Local energies for the spin-1/2 XXZ model on a wheel with six spokes

The bonds ⟨ij⟩ are 1–2, 1–6, 1–7, 2–3, 2–7, 3–4, 3–7, 4–5, 4–7, 5–6, 5–7, 6–7. H = Σ J [Δ SᵢᶻSⱼᶻ − SᵢˣSⱼˣ − SᵢʸSⱼʸ], in the sector whose total Sᶻ is N below its maximum. Enclose the lowest eigenvalue E₀ for
  (a) N = 3; J = 4; Δ = −1/2
  (b) N = 3; J = 4 on 1–2, 1–6, 2–3, 3–4, 4–5, 5–6 and 16 elsewhere; Δ = 4

Bounds are rounded outwards (lower ones down, upper ones up). Percentages come from the rounded numbers as printed.

(a) No off-diagonal element is positive, so by Perron–Frobenius some ground state is nonnegative and has every symmetry. Up to the site permutations (1 2 3 4 5 6) and (1 3)(4 6), the amplitudes (with their weights) are ψ₁ on ↓↓↓↑↑↑↑ (6), ψ₂ on ↓↓↑↓↑↑↑ (12), ψ₃ on ↓↓↑↑↑↑↓ (6), ψ₄ on ↓↑↓↑↓↑↑ (2), ψ₅ on ↓↑↓↑↑↑↓ (6), ψ₆ on ↓↑↑↓↑↑↓ (3). The weight w counts the configurations that share an amplitude. H is symmetric for the squared norm Σ wψ², and ⟨H⟩ = Σ wψ(Hψ)/Σ wψ². On the amplitudes, H acts as
  (Hψ)₁ = −ψ₁ − 4ψ₂ − 4ψ₃ − 2ψ₅
  (Hψ)₂ = −2ψ₁ − 3ψ₂ − 2ψ₃ − 2ψ₄ − 2ψ₅ − 2ψ₆
  (Hψ)₃ = −4ψ₁ − 4ψ₂ − 4ψ₅
  (Hψ)₄ = −12ψ₂ + 3ψ₄ − 6ψ₅
  (Hψ)₅ = −2ψ₁ − 4ψ₂ − 4ψ₃ − 2ψ₄ + 2ψ₅ − 4ψ₆
  (Hψ)₆ = −8ψ₂ − 8ψ₅ + 2ψ₆
The row sums are −11, −13, −12, −15, −14, −14, so E₀ ≥ −15 (Gershgorin).

For any positive ψ, the lowest level is a weighted average of the entry-by-entry ratios Hψ/ψ, as the overlap of ψ with that nonnegative ground state shows. So the least ratio is a lower bound (Barta), while ⟨H⟩ is an upper bound. ψ = (4, 5, 4, 6, 5, 5) gives Hψ = (−50, −63, −56, −72, −66, −70), with ratios −12.5, −12.6, −14, −12, −13.2, −14. The least gives E₀ ≥ −14, and ⟨H⟩ = (−1200 − 3780 − 1344 − 864 − 1980 − 1050)/(96 + 300 + 96 + 72 + 150 + 75) = −3406/263 ≤ −12.9505.

ψ = (14, 17, 15, 20, 18, 19) gives Hψ = (−178, −223, −196, −252, −236, −242), with ratios of about −12.71, −13.12, −13.07, −12.6, −13.11, −12.74. The least gives E₀ ≥ −223/17 ≥ −13.1177, and ⟨H⟩ = (−14952 − 45492 − 17640 − 10080 − 25488 − 13794)/(1176 + 3468 + 1350 + 800 + 1944 + 1083) ≤ −12.9768.

ψ = (41, 51, 45, 59, 54, 56) gives Hψ = (−533, −663, −584, −759, −700, −728), with ratios of about −13, −13, −12.98, −12.86, −12.96, −13. The least gives E₀ ≥ −13, and ⟨H⟩ = (−131118 − 405756 − 157680 − 89562 − 226800 − 122304)/(10086 + 31212 + 12150 + 6962 + 17496 + 9408) ≤ −12.9786.

Hence −13 ≤ E₀ ≤ −12.9786, a gap of 0.18% of the trial energy's depth below the best unsymmetrized configuration (at −1). Numerically (uncertified) E₀ ≈ −12.9788, so the lower bound has over 99% of the slack.

(b) Now
  (Hψ)₁ = 8ψ₁ − 4ψ₂ − 16ψ₃ − 8ψ₅
  (Hψ)₂ = −2ψ₁ − 12ψ₂ − 8ψ₃ − 2ψ₄ − 8ψ₅ − 8ψ₆
  (Hψ)₃ = −16ψ₁ − 16ψ₂ − 24ψ₃ − 4ψ₅
  (Hψ)₄ = −12ψ₂ − 24ψ₄ − 24ψ₅
  (Hψ)₅ = −8ψ₁ − 16ψ₂ − 4ψ₃ − 8ψ₄ − 40ψ₅ − 4ψ₆
  (Hψ)₆ = −32ψ₂ − 8ψ₅ − 40ψ₆
The row sums are −20, −40, −60, −60, −80, −80, so E₀ ≥ −80.

ψ = (1, 2, 2, 3, 4, 4) gives Hψ = (−64, −112, −112, −192, −248, −256), with ratios −64, −56, −56, −64, −62, −64. The least gives E₀ ≥ −64, and ⟨H⟩ = (−384 − 2688 − 1344 − 1152 − 5952 − 3072)/(6 + 48 + 24 + 18 + 96 + 48) = −304/5 = −60.8.

ψ = (5, 8, 8, 14, 18, 19) gives Hψ = (−264, −494, −472, −864, −1108, −1160), with ratios of about −52.8, −61.75, −59, −61.71, −61.56, −61.05. The least gives E₀ ≥ −247/4 = −61.75, and ⟨H⟩ = (−7920 − 47424 − 22656 − 24192 − 119664 − 66120)/(150 + 768 + 384 + 392 + 1944 + 1083) ≤ −60.9989.

ψ = (21, 38, 35, 68, 86, 90) gives Hψ = (−1232, −2322, −2128, −4152, −5260, −5504), with ratios of about −58.67, −61.11, −60.8, −61.06, −61.16, −61.16. The least gives E₀ ≥ −2630/43 ≥ −61.1628, and ⟨H⟩ = (−155232 − 1058832 − 446880 − 564672 − 2714160 − 1486080)/(2646 + 17328 + 7350 + 9248 + 44376 + 24300) ≤ −61.0544.

Hence −61.1628 ≤ E₀ ≤ −61.0544, a gap of 0.51% of the trial energy's depth below the best unsymmetrized configuration (at −40). Numerically E₀ ≈ −61.0573, so the lower bound has 97% of the slack.